Replacing the long-range repulsion in a 12-dot piece of the triangular lattice by a short-range lower bound

The dots, with one orbital each, lie on a triangular grid:

 1   2   3           4
       5   6   7   8   9
        10  11  12

The 19 nearest-neighbour bonds are 1–2–3, 5–6–7–8–9, 10–11–12, 2–5, 3–5, 3–6, 4–8, 4–9, 5–10, 6–10, 6–11, 7–11, 7–12 and 8–12. The Hamiltonian is H = −t Σ hᵢⱼ + U Σ nᵢ↑nᵢ↓ + Σ Vᵢⱼnᵢnⱼ, where hᵢⱼ = Σσ (c†ᵢσ cⱼσ + h.c.) hops along a bond. Here t = 1 and U = 6, so energies are in units of t. The last sum has each pair of dots once. At r spacings apart, Vᵢⱼ is 3/r rounded to 0.01.

E₀ is the lowest energy of this finite extended Hubbard model with four electrons. How much of the repulsion can a short-range model keep, while staying below it as an operator?

Bounds are rounded outwards (lower ones down, upper ones up), and the uniform repulsion W is rounded down. Errors come from the printed numbers.

Up to one-body terms the repulsion is ½Σᵢⱼ Vᵢⱼnᵢnⱼ, with Vᵢᵢ = U. Some of its rows are:
dot 1: 6.00, 3.00, 1.50, 0.60, 1.73, 1.13, 0.83, 0.65, 0.54, 1.13, 0.87, 0.69
dot 2: 3.00, 6.00, 3.00, 0.75, 3.00, 1.73, 1.13, 0.83, 0.65, 1.50, 1.13, 0.87
dot 3: 1.50, 3.00, 6.00, 1.00, 3.00, 3.00, 1.73, 1.13, 0.83, 1.73, 1.50, 1.13
dot 4: 0.60, 0.75, 1.00, 6.00, 0.83, 1.13, 1.73, 3.00, 3.00, 0.87, 1.13, 1.50
dot 5: 1.73, 3.00, 3.00, 0.83, 6.00, 3.00, 1.50, 1.00, 0.75, 3.00, 1.73, 1.13
dot 6: 1.13, 1.73, 3.00, 1.13, 3.00, 6.00, 3.00, 1.50, 1.00, 3.00, 3.00, 1.73

Put xᵢ = nᵢ − ρᵢ, with ρ = (0.46, 0.4, 0.24, 0.37, 0.33, 0.32, 0.27, 0.34, 0.42, 0.26, 0.3, 0.29) rounded from the density of H's numerical ground state, so that Σxᵢ = 0; all eigenvalues below are on such neutral vectors. If V − W is positive semidefinite on them, dropping ½x·(V − W)x can only lower the energy. This is Onsager's argument, and it leaves the repulsion W and a one-body potential. The simpler model's ground state, tried in the full H, also gives an upper bound. A uniform on-site W can be as large as V's least eigenvalue, 1.881, whose charge pattern is (0.15, −0.40, 0.26, −0.06, 0.39, −0.52, 0.15, 0.11, 0.01, −0.18, 0.41, −0.30). With W = 1.88, the dropped term's mean in H's numerical ground state is spread over V's eigenvectors as follows.

eigenvalue v | ⟨x²⟩ along it | ½(v − 1.88)⟨x²⟩
1.881 | 0.3240 | 0.0002
1.940 | 0.3011 | 0.009
2.331 | 0.3013 | 0.068
2.474 | 0.3333 | 0.099
2.921 | 0.3545 | 0.185
3.062 | 0.3131 | 0.185
3.483 | 0.3099 | 0.248
4.617 | 0.2438 | 0.334
5.330 | 0.1831 | 0.316
7.996 | 0.1121 | 0.343
11.113 | 0.0597 | 0.276

A small semidefinite program then chooses, for each of three ranges, a W that is positive semidefinite on neutral vectors and makes that mean nearly least, and V − W ⪰ 0 is checked exactly after rounding. The longest-ranged W is not shown. The table has each entry where some W isn't 0.

dot or pair | V | W on-site | W up to one bond
1 | 6.00 | 4.11 | 4.66
2 | 6.00 | 0.85 | 3.98
3 | 6.00 | 2.67 | 3.76
4 | 6.00 | 2.75 | 4.89
5 | 6.00 | 2.38 | 3.31
6 | 6.00 | 1.54 | 3.72
7 | 6.00 | 2.06 | 2.97
8 | 6.00 | 1.76 | 3.99
9 | 6.00 | 2.92 | 4.90
10 | 6.00 | 1.72 | 4.26
11 | 6.00 | 1.56 | 3.82
12 | 6.00 | 2.12 | 3.19
1–2 | 3.00 | 0 | 1.49
2–3 | 3.00 | 0 | 1.04
2–5 | 3.00 | 0 | 0.84
3–5 | 3.00 | 0 | 0.72
3–6 | 3.00 | 0 | 1.00
4–8 | 3.00 | 0 | 1.61
4–9 | 3.00 | 0 | 2.05
5–6 | 3.00 | 0 | 0.91
5–10 | 3.00 | 0 | 1.03
6–7 | 3.00 | 0 | 0.83
6–10 | 3.00 | 0 | 1.15
6–11 | 3.00 | 0 | 1.10
7–8 | 3.00 | 0 | 0.77
7–11 | 3.00 | 0 | 0.75
7–12 | 3.00 | 0 | 0.59
8–9 | 3.00 | 0 | 1.60
8–12 | 3.00 | 0 | 0.80
10–11 | 3.00 | 0 | 1.33
11–12 | 3.00 | 0 | 0.92

Each interacting model's energy is certified by Cholesky factorization in every spin sector, in about 2.4 s. The best determinant found, which breaks spin symmetry with |n↑ − n↓| up to 0.53, gives −1.711, which is 0.336 above the last row's upper bound. Errors are measured from that bound, as shares of this correlation energy.

W | largest eigenvalue of V − W | dropped term's mean in H's state | Σ⟨nᵢ↑nᵢ↓⟩ in the simpler model | E₀ ≥ | E₀ ≤ | lower bound's error
none (Hartree) | 11.11 | 4.728 | 0.36 | −7.469 | −0.948 | 1614%
uniform on-site | 9.23 | 2.063 | 0.21 | −4.397 | −1.610 | 699%
on-site | 8.92 | 1.609 | 0.20 | −3.921 | −1.655 | 558%
up to one bond | 4.42 | 0.447 | 0.12 | −2.517 | −2.020 | 140%
up to two bonds | 1.72 | 0.146 | 0.11 | −2.198 | −2.043 | 45%
all of V | 0.00 | 0.000 | 0.11 | −2.048 | −2.047 | –

Cutting V off in the fluctuations x, while keeping the one-body potential, isn't safe. Taking U alone or U and the bonds' Vᵢⱼ as W leaves least eigenvalues of −4.12 and −4.53 in V − W, and gives energies of about 1.497 and −1.775, both above E₀.